Proving the ground-state spin of a dimer of σ-bonded four-orbital ions with 12 electrons as the crystal field varies

The cluster has eight orbitals and 12 electrons, with model parameters in eV:
- ion A: orbitals σ, a, b and c at ε = 0; U = 2.5, J = 0.5
- ion B: orbitals σ, a, b and c at ε = −2; U = 2.5, J = 0.5
Each atom has Σ εᵢnᵢ + U Σ nᵢ↑nᵢ↓, plus Kanamori's (U − 5J/2)nᵢnⱼ − 2J Sᵢ·Sⱼ + J(c†ᵢ↑c†ᵢ↓cⱼ↓cⱼ↑ + h.c.) for each pair of its orbitals. The hopping −t Σσ (c†ᵢσ cⱼσ + h.c.) has t = 0.4 for A(σ)–B(σ).

Let H(λ) be this Hamiltonian with λ eV added to the levels of A(b) and B(b). E(S) is the finite model's lowest energy with 12 electrons and total spin S. Which spin is lowest at each point of 0 ≤ λ ≤ 3?

Lower bounds are rounded down (after a tiny safety margin that can shift even round values), intervals where the spin is proved are rounded inwards, and those that contain a crossing outwards. Percentages come from the printed intervals.

Values on a grid prove nothing in between, but each E is a minimum of functions linear in λ, and so is concave. It therefore lies above the chord through any two lower bounds, between their points, and below the straight line ⟨H(λ)⟩ of any one trial state, whose slope is that state's occupation of the raised orbitals. The lower bounds below come from verified Cholesky factorizations (the numbers of multiplets are 336 for S = 0, 378 for S = 1 and 70 for S = 2; 0.7 s in all), and the lines from the lowest state at each point, rounded upwards.

λ | E(0) ≥ | line above E(0) | E(1) ≥ | line above E(1) | E(2) ≥ | line above E(2)
0 | 29.7055 | 29.7056 + 3.3826λ | 28.8465 | 28.8466 + 3.2815λ | 28.8596 | 28.8597 + 2.0001λ
0.02 | 29.7455 | 29.7056 + 2.0001λ | 28.9065 | 28.8466 + 2.9986λ | 28.8996 | 28.8597 + 2.0001λ
0.1 | 29.9055 | 29.7056 + 2.0001λ | 29.0999 | 28.9001 + 2.0001λ | 29.0596 | 28.8597 + 2.0001λ
1 | 31.7055 | 29.7056 + 2.0001λ | 30.8999 | 28.9001 + 2.0001λ | 30.8596 | 28.8597 + 2.0001λ
1.5 | 32.2608 | 30.6517 + 1.0729λ | 31.8999 | 28.9001 + 2.0001λ | 31.8596 | 28.8597 + 2.0001λ
1.7 | 32.4741 | 30.6722 + 1.06λ | 32.2999 | 28.9001 + 2.0001λ | 32.2596 | 28.8597 + 2.0001λ
1.78 | 32.5587 | 30.6795 + 1.0558λ | 32.4307 | 30.5495 + 1.0569λ | 32.4196 | 28.8597 + 2.0001λ
2 | 32.7065 | 32.4804 + 0.1132λ | 32.6621 | 30.5675 + 1.0474λ | 32.8596 | 28.8597 + 2.0001λ
3 | 32.7883 | 32.6111 + 0.0592λ | 33.6959 | 30.6238 + 1.0241λ | 34.8596 | 28.8597 + 2.0001λ

Between λ = 2 and 3, the chord under E(0) minus the line 30.5675 + 1.0474λ above E(1) goes from 0.0442 to −0.9214, which gives S = 1 from 2 up to 2.0457. Between λ = 1.78 and 2, the chord under E(1) minus the line 28.8597 + 2.0001λ above E(2) goes from 0.010822 to −0.1978, which gives S = 2 from 1.78 up to 1.7914. Between λ = 3 and 2, the chord under E(1) minus the line 32.6111 + 0.0592λ above E(0) goes from 0.9072 to −0.0674, which gives S = 0 from 3 down to 2.070. The points were chosen one at a time, each near the middle of a long stretch that was still open. Using every interval's chords and the lines from its two ends, they decide this much:

point added | proved | share of the range left open
0 and 3 | S = 1 on (0, 0.01); S = 0 on (2.42, 3) | 80%
1 | S = 1 on (0, 0.01); S = 2 on (0.25, 1.06); S = 0 on (2.33, 3) | 50%
2 | S = 1 on (0, 0.01) and (1.8, 2.04); S = 2 on (0.25, 1.16); S = 0 on (2.05, 3) | 30%
1.5 | S = 1 on (0, 0.01) and (1.8, 2.04); S = 2 on (0.25, 1.58); S = 0 on (2.05, 3) | 16%
0.1 | S = 1 on (0, 0.01) and (1.8, 2.04); S = 2 on (0.03, 1.58); S = 0 on (2.05, 3) | 8.3%
1.7 | S = 1 on (0, 0.01) and (1.793, 2.045); S = 2 on (0.025, 1.75); S = 0 on (2.049, 3) | 2.1%
1.78 | S = 1 on (0, 0.01) and (1.792, 2.045); S = 2 on (0.025, 1.791); S = 0 on (2.049, 3) | 0.67%
0.02 | S = 1 on (0, 0.013) and (1.7919, 2.0457); S = 2 on (0.0133, 1.7914); S = 0 on (2.0486, 3) | 0.12%

The triplet and the quintet cross somewhere in 0.0130 ≤ λ ≤ 0.0133. At λ = 0.02 their lines' slopes are 2.9986 and 2.0001, so raising λ favours the quintet. The quintet and the triplet cross somewhere in 1.7914 ≤ λ ≤ 1.7919. At λ = 1.78 their lines' slopes are 2.0001 and 1.0569, so raising λ favours the triplet. The triplet and the singlet cross somewhere in 2.0457 ≤ λ ≤ 2.0486. At λ = 2 their lines' slopes are 1.0474 and 0.1132, so raising λ favours the singlet.